Lehmann's and Ritz's bounds from two functions for a hindered plane rotor

(a) A plane rotor has H = −d²/dθ² + V with V = −(1/20) cos θ − cos 2θ, on 2π-periodic functions and in units of its rotational constant. E₀ < E₁ < … are its levels among states even in θ. Enclose E₀ and E₁ with 2 × 2 matrices.
(b) As in (a), with V = −(1/2) cos θ − cos 2θ.

Bounds, including those on roots, are rounded outwards (lower ones down, upper ones up). Percentage gaps come from the rounded numbers as printed.

(a) With c = cos θ ∈ [−1, 1], V = −2c² − c/20 + 1.

Without V, level n is n². Since
  V + 21/20 = −2c² − c/20 + 41/20 = (1 − c)(2c + 41/20) ≥ 0
min–max gives E₂ ≥ 4 − 21/20 = 59/20 > 14/5.

Put K = H − 14/5, and take χ₁ = 1 and χ₂ = c. Then Kχ₁ = −2c² − c/20 − 9/5 and Kχ₂ = −2c³ − c²/20 − 4c/5. Averaging over the normalized measure, ⟨cⁿ⁺²⟩/⟨cⁿ⟩ = (n + 1)/(n + 2) and odd moments vanish, so ⟨c²⟩ = 1/2, ⟨c⁴⟩ = 3/8 and ⟨c⁶⟩ = 5/16. Then
  A₁₁ = (χ₁, Kχ₁) = ⟨−2c² − c/20 − 9/5⟩ = −1 − 9/5 = −14/5
  A₁₂ = (χ₁, Kχ₂) = ⟨−2c³ − c²/20 − 4c/5⟩ = −1/40
  A₂₂ = (χ₂, Kχ₂) = ⟨−2c⁴ − c³/20 − 4c²/5⟩ = −3/4 − 2/5 = −23/20
  B₁₁ = (Kχ₁, Kχ₁) = ⟨4c⁴ + c³/5 + 2881c²/400 + 9c/50 + 81/25⟩ = 3/2 + 2881/800 + 81/25 = 6673/800
  B₁₂ = (Kχ₁, Kχ₂) = ⟨4c⁵ + c⁴/5 + 2081c³/400 + 13c²/100 + 36c/25⟩ = 3/40 + 13/200 = 7/50
  B₂₂ = (Kχ₂, Kχ₂) = ⟨4c⁶ + c⁵/5 + 1281c⁴/400 + 2c³/25 + 16c²/25⟩ = 5/4 + 3843/3200 + 8/25 = 8867/3200
and the overlaps are S = [[1, 0], [0, 1/2]]. A is negative definite, with determinant 5151/1600.

Write E = 14/5 − s. Ritz's det(A + sS) = 0 is 800s² − 4080s + 5151 = 0, with roots of at least 2.802 and 2.297. Lehmann's det(B + sA) = 0 is 1648320s² − 8880160s + 11823863 = 0, with roots of at most 2.982 and 2.407. The latter is Ritz's method for 1/K on the vectors Kχ, and gives lower bounds on E₀ and E₁, since K has no third negative level.

So −0.182 ≤ E₀ ≤ −0.002 and 0.393 ≤ E₁ ≤ 0.503, gaps of 30% and 18% of the numerical spacing. The uncertified numerical values are −0.1244 and 0.4731.

(b) With c = cos θ ∈ [−1, 1], V = −2c² − c/2 + 1.

Without V, level n is n². Since
  V + 3/2 = −2c² − c/2 + 5/2 = (1 − c)(2c + 5/2) ≥ 0
min–max gives E₂ ≥ 4 − 3/2 = 5/2.

Put K = H − 5/2, and take χ₁ = 1 and χ₂ = c. Then Kχ₁ = −2c² − c/2 − 3/2 and Kχ₂ = −2c³ − c²/2 − c/2. Averaging over the normalized measure, ⟨cⁿ⁺²⟩/⟨cⁿ⟩ = (n + 1)/(n + 2) and odd moments vanish, so ⟨c²⟩ = 1/2, ⟨c⁴⟩ = 3/8 and ⟨c⁶⟩ = 5/16. Then
  A₁₁ = (χ₁, Kχ₁) = ⟨−2c² − c/2 − 3/2⟩ = −1 − 3/2 = −5/2
  A₁₂ = (χ₁, Kχ₂) = ⟨−2c³ − c²/2 − c/2⟩ = −1/4
  A₂₂ = (χ₂, Kχ₂) = ⟨−2c⁴ − c³/2 − c²/2⟩ = −3/4 − 1/4 = −1
  B₁₁ = (Kχ₁, Kχ₁) = ⟨4c⁴ + 2c³ + 25c²/4 + 3c/2 + 9/4⟩ = 3/2 + 25/8 + 9/4 = 55/8
  B₁₂ = (Kχ₁, Kχ₂) = ⟨4c⁵ + 2c⁴ + 17c³/4 + c² + 3c/4⟩ = 3/4 + 1/2 = 5/4
  B₂₂ = (Kχ₂, Kχ₂) = ⟨4c⁶ + 2c⁵ + 9c⁴/4 + c³/2 + c²/4⟩ = 5/4 + 27/32 + 1/8 = 71/32
and the overlaps are S = [[1, 0], [0, 1/2]]. A is negative definite, with determinant 39/16.

Write E = 5/2 − s. Ritz's det(A + sS) = 0 is 8s² − 36s + 39 = 0, with roots of at least 2.683 and 1.816. Lehmann's det(B + sA) = 0 is 624s² − 3020s + 3505 = 0, with roots of at most 2.909 and 1.932.

So −0.409 ≤ E₀ ≤ −0.183 and 0.568 ≤ E₁ ≤ 0.684, gaps of 23% and 12% of the numerical spacing. The uncertified numerical values are −0.3194 and 0.6570.